Weighted cluster bounds for the depleted Kondo model on the two-leg ladder at n = 1

Spin-½ electrons move on an infinite one-dimensional lattice with sites A, B, C and D in each cell. Each site i of kind B or C also has a localized spin ½, labelled i′. Each cell's bonds, with the far end's cell offset in brackets, are of two types:
  α (legs): A–C, B–D, C–A(1), D–B(1), with t = 1
  β (rungs): A–B, C–D, with t = 0.5
Each site has three bonds.

  H = −Σ_bonds t T_ij + Σ_sites J_K S_i·S_i′,

with T_ij = Σ_σ (c†_iσ c_jσ + h.c.) and S_i the spin at i. Here J_K = 0 on A and D; J_K = 6 on B and C. There is n = 1 electron per site, and e is the ground-state energy per site. How well do clusters of 2 to 6 sites, and stars, bound e from below?

Bounds are rounded outwards (lower ones down, upper ones up), and levels are rounded down unless marked “about”. Unless stated otherwise, gaps and percentages come from the printed numbers.

Single bonds. Sharing each site's terms equally among its bonds writes H as a sum of two-site operators h.
  α, 4 per cell (1 = A, 2 = C): h = −T_12 + 2 S_2·S_2′. With N = 0 to 4 electrons the lowest levels are 0, −2, −2.3074, −2 and 0.
  β, 2 per cell (1 = A, 2 = B): h = −0.5 T_12 + 2 S_2·S_2′. The levels are 0, −0.75 − 0.25√13 ≥ −1.6514, −0.25 − 0.25√33 ≥ −1.6862, −0.75 − 0.25√13 ≥ −1.6514 and 0.
The minima add, so e ≥ [4 × (−2.3074) + 2 × (−1.6862)]/4 = −3.1505.

Stars. Give each site its own terms and half of each of its bonds. Its neighbours then enter through a single orbital 2, with hopping ½√(Σt²).
  A and D: Σt² = 2 × 1² + 0.5², so h = −0.75 T_12, with lowest levels 0, −0.75, −1.5, −0.75 and 0 for N = 0 to 4.
  B and C: Σt² = 2 × 1² + 0.5², so h = −0.75 T_12 + 6 S_1·S_1′, with lowest levels 0, −2.25 − 0.75√10 ≥ −4.6218, −4.6292, −2.25 − 0.75√10 ≥ −4.6218 and 0 for N = 0 to 4.
So e ≥ [2 × (−1.5000) + 2 × (−4.6292)]/4 = −3.0646.

Upper bounds come from trial states. Uncorrelated sites, filled at random so as to minimize just the on-site terms, have energy −2.25. A Fermi sea among frozen local spins (a net spin of 0.25 per site) gives e ≤ −1.56952. Matrix-product states of bond dimension 16, 40 and 100 give e ≤ −2.51648, −2.51918 and −2.51923, the last with Sᶻ = 1 per cell. A gap is the distance from a lower bound to −2.51923, relative to the energy −2.25 + 2.51923 = 0.26923 gained over the uncorrelated sites.

Anderson's clusters. Averaging a ground state over the lattice's symmetries keeps its energy and gives equivalent terms equal means. The equivalent sites are A ~ D and B ~ C. So if a cluster operator h has the same total coefficient, for each type of term, as one cell of H, then 4e = ⟨h⟩, which is at least the lowest level λ of h over all sectors of particle number and Sᶻ. Particle–hole symmetry makes a chemical potential unnecessary. A cluster's means refer to the lowest state of h, or to a mixture if there are several. The table gives the lower bound on e when each total is shared equally, and when the shares are optimized. Sites are named by position, so B1 is site B of cell 1.
row | sites | shape | bonds | largest sector | equal weights | optimized | gap | seconds
(a) | A0 B0 C0 | path | 1α 1β | 28 | −3.31360 | −2.99532 | 177% | <0.1
(b) | A0 B0 C0 D0 | 4-ring | 2α 2β | 104 | −2.79395 | −2.79395 | 102% | <0.1
(c) | A0 C0 D0 A1 | star | 2α 1β | 52 | −2.52922 | −2.52922 | 3.7% | <0.1
(d) | A0 B0 C0 D0 A1 | 4-ring, one dangling site | 3α 2β | 325 | −2.61667 | −2.52922 | 3.7% | 0.7
(e) | A0 B0 C0 D0 A1 B1 | two 4-rings | 4α 3β | 2136 | −2.65117 | −2.52922 | 3.7% | 4
With equal weights (d) and (e) each lose to some smaller cluster. At equal size, optimized (c) beats (b) despite having fewer bonds.

Number the sites as listed, from 1. Row (a) has bonds α 13, β 12. Its optimized weights round to
  h = −4 T_13 − T_12 + 1.85 S_2·S_2′ + 10.15 S_3·S_3′.
With 0, 1, 2, … electrons the lowest levels are about 0.00, −9.34, −11.35, −11.981, −11.35, −9.34, 0.00. The proved minimum gives e ≥ −11.98128/4 = −2.99532.

Row (d) has bonds α 13 24 35, β 12 34. In its certificate, h is the sum over rows of the coefficient times the average of the operators.
operators | equal share | mean at equal shares (uncertified) | optimized coefficient, rounded
T_ij on α bonds, total −4:
  T_13 | 1/3 | 0.73 | −2
  T_24 | 1/3 | 0.69 | 0
  T_35 | 1/3 | 0.75 | −2
T_ij on β bonds, total −1:
  T_12 | 1/2 | 0.22 | 0
  T_34 | 1/2 | 0.24 | −1
S_i·S_i′ on B and C, total 12:
  S_2·S_2′ | 1/2 | −0.66 | 0
  S_3·S_3′ | 1/2 | −0.56 | 12
The levels are about 0.00, −9.91, −10.117, −10.117, −10.117, −10.117, −10.117, −10.117, −10.117, −9.91, 0.00. The proved minimum gives e ≥ −10.11685/4 ≥ −2.52922. Equal weights let ⟨S_3·S_3′⟩ exceed ⟨S_2·S_2′⟩ by 0.10, and the optimum brings both to about −0.64. Site 2 ends up unused.

Reweighting (d) gains 0.08745, or 90% of its gap at equal weights. By the unrounded bounds of separate runs, reweighting only S_i·S_i′ gives 13% of that gain and only T_ij gives under 1%.

The gap 0.00999 of (d) splits among the terms of H by the difference of their uncertified means:
term | coefficient per site | mean in the bound | in the best trial state | part of the gap
T_ij on α bonds | −1 | 0.53706 | 0.50190 | 0.0352
T_ij on β bonds | −0.25 | 0.26854 | 0.22869 | 0.0100
S_i·S_i′ on B and C | 3 | −0.64167 | −0.65339 | −0.0352

Result: −2.52922 ≤ e ≤ −2.51923, a gap of 3.7%. The lower bound comes from row (d), as worked above.